Quantum free energy of two trapped particles with a quartic bond at T = 1

With ħ and Boltzmann's constant 1, H = (p_x² + p_y²)/2 + V on the whole plane, and V = x² + (9/2)y² + (1/4)(x − y)⁴. Bound F = −T ln Z, where Z = tr e^(−H/T).

Bounds are rounded outwards (lower ones down, upper ones up), and the gaps between them come from the printed numbers, unless stated otherwise.

Expanded, V = (1/4)x⁴ − x³y + (3/2)x²y² − xy³ + (1/4)y⁴ + x² + (9/2)y².

Take a Gaussian state centred at 0 with covariances [2/5, 1/25; 1/25, 4/25] in position and [16/13, −1/13; −1/13, 24/13] in momentum. By Wick, ⟨x⁴⟩ = 12/25, ⟨x³y⟩ = 6/125, ⟨x²y²⟩ = 42/625, ⟨xy³⟩ = 12/625, ⟨y⁴⟩ = 48/625, ⟨x²⟩ = 2/5 and ⟨y²⟩ = 4/25, so ⟨H⟩ = 20/13 + 3/25 − 6/125 + 63/625 − 12/625 + 12/625 + 2/5 + 18/25 = 23004/8125. The covariances' product has eigenvalues (n + ½)² = 0.28454, 0.49700, and those Bose occupations give the entropy S = Σ[(n + 1)ln(n + 1) − n ln n] ≈ 0.6971. Any state has ⟨H⟩ − TS ≥ F (Gibbs–Bogoliubov), so F ≤ 2.1342.

Oscillator states |n,m⟩ of frequencies 2 and 3 have ⟨H⟩ = (3/32)n² + (1/4)nm + (1/24)m² + (55/32)n + (19/6)m + 457/192, whose lowest values are 2.380, 4.193, 5.589, 6.193, 7.651, 8.380. By Peierls's inequality their Boltzmann factors sum to at most Z, so all those with n, m ≤ 17 together give F ≤ 2.1684.

From below, V = (5/4)x² − (1/2)xy + (19/4)y² − 1/16 + P with P = (1/4)(x² − 2xy + y² − 1/2)² ≥ 0. Dropping P lowers every level, and leaves a harmonic well with floor −1/16, Hessian [5/2, −1/2; −1/2, 19/2] and ω² = (12 − 5√2)/2, (12 + 5√2)/2. The floor plus Σ T ln(2 sinh(ω/2T)), about −0.0625 + 0.5516 + 1.4973, gives F ≥ 1.9864.

Golden–Thompson, tr e^(A+B) ≤ tr e^A e^B, puts F above its classical value: Z ≤ (T/2π) ∫e^(−V/T). The first factor is 0.159155, and interval arithmetic puts the integral at most 1.278483, so F ≥ 1.5922.

Jensen's inequality for paths about their centroid (Feynman–Hibbs) smears V with variance 1/(12T) = 1/12 into (1/4)x⁴ − x³y + (3/2)x²y² − xy³ + (1/4)y⁴ + (5/4)x² − (1/2)xy + (19/4)y² + 23/48. The same formula then bounds Z from below, with an integral of at least 0.72409, so F ≤ 2.1608.

Another split, picked for its gap in a larger basis, is V = 3x² − 4xy + (13/2)y² − 4 + P with P = (1/4)(x² − 2xy + y² − 4)². Now keep P, and let Π project on the harmonic well's states of few quanta. The levels of ΠHΠ bound F from above. Replacing P by the smaller PΠ(ΠPΠ)⁻¹ΠP (Bazley–Fox) bounds it from below, and changes only finitely many harmonic levels, so the rest sum exactly. Gaps are relative to the estimated mean energy above V's minimum, Δ ≈ 2.85.
quanta | states | F ≥ | F ≤ | gap/Δ | time
1 | 3 | 1.685 | 2.242 | 20% | <0.01 s
2 | 6 | 2.050 | 2.150 | 3.5% | <0.01 s
4 | 15 | 2.1197 | 2.1222 | 0.088% | <0.01 s
6 | 28 | 2.12100 | 2.12115 | 0.0053% | 0.01 s
8 | 45 | 2.1210336 | 2.1210416 | 0.00028% | 0.02 s
12 | 91 | 2.1210347 | 2.1210348 | 3.5×10⁻⁶% | 0.04 s
With 15 states the first levels lie in [2.3552, 2.3554], [4.0736, 4.0745], [5.5635, 5.5644], [5.869, 5.872], [7.459, 7.465], [7.64, 7.88]. With the first split, 45 states would leave an unrounded gap of 0.0038% of Δ. That split's harmonic bound beats the first row's lower bound.

These are the bounds on F over a range of temperatures, with each simple method's parameters chosen anew.
T | harmonic: F ≥ | classical: F ≥ | 91 states | Gaussian: F ≤ | Peierls: F ≤ | Hibbs: F ≤
2 | 0.610 | 0.560 | [0.864, 0.865] | 0.902 | 0.998 | 0.872
1 | 1.986 | 1.592 | [2.121, 2.122] | 2.135 | 2.169 | 2.161
1/2 | 2.243 | 1.461 | [2.338, 2.339] | 2.345 | 2.360 | 2.557
1/4 | 2.265 | 1.067 | [2.354, 2.355] | 2.359 | 2.373 | 3.325